Free energy of the spin-½ anisotropic XY antiferromagnet in a field on the edge-decorated cubic lattice with two types of bond at T = 6

The infinite edge-decorated cubic lattice has sites A, B, C and D in each cell (x,y,z). With a bare letter meaning cell 0, the bonds of type 1 are the translates of A–C, A–C(0,0,−1), B–C and B–C(−1,0,0); those of type 2 are the translates of C–D and C–D(0,−1,0). Each site has Pauli matrices X, Y, Z, and H is the sum of 2 XᵢXⱼ + YᵢYⱼ over bonds of type 1, (1/2) XᵢXⱼ + (1/4) YᵢYⱼ over bonds of type 2 and −3 Zᵢ over sites. Bound f = −T ln tr e^(−H/T) per site.

Bounds are rounded outwards (lower ones down, upper ones up). Gaps and their scale Δ come from the printed numbers, and Δ is rounded up.

Cover the lattice with copies of a tile of N sites. The product of their Gibbs states gives Nf ≤ −T ln tr e^(−H_tile/T) + ⟨cut bonds⟩ (Gibbs–Bogoliubov). For a lower bound, put bonds related by H's symmetries in one class, and divide each coupling in the tile by the share of its class that the tiles keep. H is then the mean of that tiling's symmetric images, and as f is concave in H, Nf is at least the scaled tile's free energy.

The tile 1 = A, 2 = B, 3 = C, 4 = D has these levels.
even number of ↓: −12.195, −4.593, −3.857, −3/4, 3/4, 3.857, 4.593, 12.195
odd number of ↓: −10.377, −6.174, −√577/4, −1.842, 1.842, √577/4, 6.174, 10.377
With them unrounded, the trace is e^(2.03) + e^(1.73) + e^(1.03) + e^(1.00) + e^(0.77) + … ≈ 28.976, and the cut bonds average zero, so f ≤ −5.0497. Scaling 1–3, 2–3, 3–4 by 2 makes the trace e^(2.47) + e^(2.19) + e^(1.47) + e^(1.24) + e^(1.16) + … ≈ 40.146, so f ≥ −5.5388.

These are the bounds from the tiles found to keep the most squared coupling, with times that leave out that search.
N | bonds kept | f ≥ | f ≤ | time
4 | 3 of 6 | −5.5388 | −5.0497 | 0.02 s
8 | 7 of 12 | −5.4168 | −5.0906 | 0.05 s

Now order the sites by z, then y, then x, then letter. Give each a shield, a few earlier sites, and let h be its bonds to earlier sites plus its field. By strong subadditivity, f is at least the mean over sites of ⟨h⟩ − T[S(site and shield) − S(shield)]. Each term alone is at least −T ln λmax(R), where R is e^(−h/T) traced over the site.
A has the earlier neighbour C(0,0,−1), and R has eigenvalues 2.383, 2.422. Its shield then grows by C(−1,0,0), D(0,−1,0), C(1,0,−1).
B has the earlier neighbour C(−1,0,0), and R has eigenvalues 2.383, 2.422. Its shield then grows by A, D(0,−1,0), C(1,0,−1).
C has the earlier neighbours B, A, D(0,−1,0), and R has eigenvalues 2.263, 2.265, 2.379, 2.380, 2.672, 2.681, 2.951, 2.956. Its shield then grows by C(1,0,−1).
D has the earlier neighbour C, and R has eigenvalues 2.263, 2.265. Its shield then grows by C(0,1,−1), C(1,1,−1), C(−1,1,−1).
So −(3/2) ln(2.422 × 2.422 × 2.956 × 2.265) gives f ≥ −5.51. The Markov entropy decomposition instead minimizes that mean over density matrices that agree wherever their images under H's symmetries overlap, with shields grown to k sites. Its gap to the best tiling's f ≤ −5.0906 is given relative to Δ = 1.07, the most that the best lower bound lets f lie below −T ln 2.
k | unknown averages | f ≥ | gap/Δ | time
1 | 47 | −5.3095 | 20% | 0.3 s
2 | 80 | −5.2397 | 14% | 0.2 s
3 | 192 | −5.2317 | 13% | 0.5 s
4 | 763 | −5.2276 | 13% | 3 s

These are some uncertified averages in the density matrices that attain those bounds, with a dash where none of them holds the sites.
average | k = 1 | k = 2 | k = 4
⟨XX⟩ on A, C | −0.348 | −0.288 | −0.277
⟨YY⟩ on A, C | −0.124 | −0.121 | −0.126
⟨XX⟩ on C, D | −0.137 | −0.134 | −0.079
⟨YY⟩ on C, D | −0.045 | −0.043 | −0.026
⟨Z⟩ on A | 0.406 | 0.418 | 0.419
⟨Z⟩ on C | 0.366 | 0.372 | 0.376
⟨Z⟩ on D | 0.457 | 0.457 | 0.459
⟨XX⟩ on A, C(−1,0,0) | – | −0.182 | −0.031
⟨XX⟩ on C(0,0,−1), C(−1,0,0) | – | 0.531 | 0.022

For comparison, the high-temperature series −T ln 2 − (453/64)T⁻¹ + (66891/2048)T⁻³ is no bound. It is set beside the bounds on f here.
T | k = 3 ≥ | tiles ≤ | series
24 | −16.929 | −16.888 | −16.928
12 | −8.892 | −8.814 | −8.889
6 | −5.232 | −5.090 | −5.187
3 | −3.874 | −3.637 | −3.229
3/2 | −3.562 | −3.218 | 3.919